Zero-point energy of ²⁷Al²⁰⁸Pb from local energies

The ⁴Σ⁻ state of ²⁷Al²⁰⁸Pb, not rotating and with electron spin ignored, is modelled in cm⁻¹ on the whole line by

H = −1.016 d²/dx² + V, V = 15320y² + 400y³ + 1300y⁴, y = 1 − e⁻ˣ < 1.

Here x = 1.2(r − 2.709) for a bond length r in Å, and the reduced mass 23.883 u gives the kinetic coefficient K = 1.016. V was fitted to CCSD(T)/def2-TZVPP energies from 2.46 to 3.17 Å (rms error 1 cm⁻¹ about its unrounded minimum) and made to keep a single well outside that range; the rounded numbers define H.

Enclose the lowest eigenvalue E₀, and test the spectroscopic formulas for ²⁷Al²⁰⁸Pb against it. All claims are about this model, not about experiment.

Bounds, including any figure marked "at least", are rounded outwards (lower ones down, upper ones up). Slacks and percentages come from the printed numbers.

Expanding, V = 15320(x² − 0.9739x³ + 0.629x⁴ + …). Perturbation theory then gives levels Y₀₀ + ωₑ(v + ½) − ωₑxₑ(v + ½)², with ωₑ = 2√(1.016·15320) = 249.520500, ωₑxₑ = 0.848186 and Dunham's constant Y₀₀ = 0.028863.

A Morse curve D(y − η)² has levels (2v + 1)√(KD)(1 − η) − K(v + ½)². With D = 15301.4 and η = −6.2×10⁻⁵, V minus that curve is about −5.882×10⁻⁵ − 1.897y + 18.6y² + 400y³ + 1300y⁴, which is at least −0.03 (lowest at y = 0.026). So

E₀ ≥ √(1.016·15301.4)·1.000062 − 1.016/4 − 0.03 ≥ 124.40.

For A = d/dx + W(y), H = K A†A + U with U = V − KW² + K(1 − y)dW/dy, so E₀ ≥ min U. A linear W repeats the Morse comparison. A term wy² in W would cancel the 400y³ at w ≈ 1.60, and keeps U bounded below for |w| < √(1300/1.016) = 35.8. Take

W = −0.48697 + 122.83y + 1.6y²,
U ≈ 124.5543 − 0.000965y − 10.27y² + 0.6551y³ + 1297y⁴.

U has minima 124.5339 at y = −0.063 and 124.5341 at y = 0.063, so E₀ ≥ 124.533. That removes 75% of the Morse bound's slack. It is still 0.044 under the best upper bound below, 124.5768411. In an uncertified grid solution the discarded K⟨A†A⟩ accounts for 4.2×10⁻⁵ cm⁻¹, and the rest is the mean of U above the bound.

From above, take φ = exp(−122.52x − 123e⁻ˣ). Integrating by parts, 246⟨yⁿ⁺¹⟩ = (0.96 − n)⟨yⁿ⟩ + n⟨yⁿ⁻¹⟩, so ⟨y⟩ = 0.003902, ⟨y²⟩ = 0.0040644061, ⟨y³⟩ = 1.454×10⁻⁵ and ⟨y⁴⟩ = 4.9445×10⁻⁵. The kinetic energy is 1.016·122.52/2, and

E₀ ≤ ⟨H⟩ ≈ 62.240160 + 62.266702 + 0.005818 + 0.064279, at most 124.57696.

The local energy Hφ/φ ≈ 124.734 − 4.999y − 51.06y² + 400y³ + 1300y⁴ has variance σ² = 0.082071. Also V ≥ 15300y² − 0.4, which puts E₁ above 371.3. Temple's inequality, E₀ ≥ ⟨H⟩ − σ²/(E₁ − ⟨H⟩), then lowers ⟨H⟩ by 0.082071/(371.3 − 124.57696) ≈ 0.000333, to E₀ ≥ 124.57662.

Now multiply φ by a polynomial F(y). Any positive ψ gives Barta's bound E₀ ≥ min Hψ/ψ, which is the factorization with W = −ψ′/ψ; a linear program chooses F for it. Temple's bound uses the F of lowest energy (Ritz's). Each slack is the distance below 124.5768411, relative to the anharmonic shift |E₀ − ωₑ/2| = 0.183.

degree ≤ | Barta | slack | Temple | slack | Ritz (upper) | time
0 | 121.32 | 1780% | 124.57662 | 0.12% | 124.57696 | 200 ms
2 | 124.44 | 75% | 124.57669 | 0.083% | 124.576918 | 400 ms
4 | 124.522 | 30% | 124.5768399 | 0.00066% | 124.5768414 | 500 ms
6 | 124.5748 | 1.1% | 124.5768410 | 5.5×10⁻⁵% | 124.5768411 | 700 ms
8 | 124.576798 | 0.024% | 124.5768410 | 5.5×10⁻⁵% | 124.5768411 | 2.4 s

Barta's certificate for degree ≤ 6 is F = 1 + 0.007326y + 0.0784y² − 0.4685y³ − 1.665y⁴ − 1.128y⁵ + 2.18y⁶. Its local energy dips to 124.57484 at y = −0.126, 124.57483 at y = −0.010 and 124.57485 at y = 0.097, while φ has an rms width of 0.064 in y. Sturm's theorem shows that neither F nor (H − 124.5748)(Fφ)/φ has a root with y ≤ 1.

Barta's bound passes Temple's for φ alone at degree 8. For ²⁷Al²⁰⁸Pb the best enclosure is 124.5768410 ≤ E₀ ≤ 124.5768411 cm⁻¹. Hence ωₑ/2 = 124.760 is too high by at least 0.18, ωₑ/2 − ωₑxₑ/4 = 124.5482 is too low by at least 0.028 and ωₑ/2 − ωₑxₑ/4 + Y₀₀ = 124.577067 is too high by at least 0.00022.

Gaps and ratios use the printed bounds unless stated. Intermediate decimals and uncertified values are each rounded from full precision, but the tested formulas use the printed constants. The final lower bound is the table's at degree 6, and the worked certificates are lower rungs.